Onsager's bound for 10 line charges in an anisotropic harmonic trap

10 classical line charges (or point vortices) move in a plane, each of charge q = 1. A pair at distance r has the energy −qq′ ln r, and the trap gives each particle (x² + 3y²)/2. Enclose the lowest energy E₀.

Bounds are rounded outwards (lower ones down, upper ones up). Gaps come from the printed bounds.

Onsager's idea is to smear each charge over a disc of radius a. By Newton's theorem that can only lower the repulsions, and it adds the self-energy q²(1/8 − ½ ln a). The result is a charged fluid, whose energy is convex in its density, so it can't lie below the fluid's equilibrium.

The fluid. A uniform ellipse with charge Q = 10 and semi-axes X, Y has the inner field 2Q(x/X, y/Y)/(X + Y). To cancel the trap it needs X(X + Y) = 20 and Y(X + Y) = 20/3. So (X + Y)² = 80/3, X = 3.873 and Y = 1.291. Its energy is Q²[3/8 − ½ ln((X + Y)/2)] = 100[3/8 − ¼ ln(20/3)] = −9.9280.

Smearing also raises a particle's trap energy by (1/2)qa². The two costs are least at a² = (1/2)q, when the disc has the fluid's density, and then total q²(3/8 − ½ ln a). So a = 0.7071, and with the unrounded a each particle costs 0.548287. Subtracting 5.4829 gives E₀ ≥ −15.4109.

The best of 300 numerical descents gives −15.4109 ≤ E₀ ≤ −15.3379. Smearing adds 1.250 to each of its second moments Σqx², which the table compares with the fluid's.
axis | fluid's edge | farthest particle | fluid's moment | crystal's | smeared crystal's
x | 3.87 | 3.14 | 37.50 | 36.03 | 37.28
y | 1.29 | 0.64 | 4.167 | 2.991 | 4.241

Overlapping discs account for 9.7% of the gap (uncertified, from unrounded values): 14 pairs within 1.41, the closest at 1.18. The rest is the smeared crystal's energy above the fluid's. Relative to Σq² = 10, the gap is 0.73%. Other shapes, each at its best size, do no better:
smearing | lower bound | gap
hollow rings | −15.894 | 5.6%
Gaussian clouds | −15.604 | 2.7%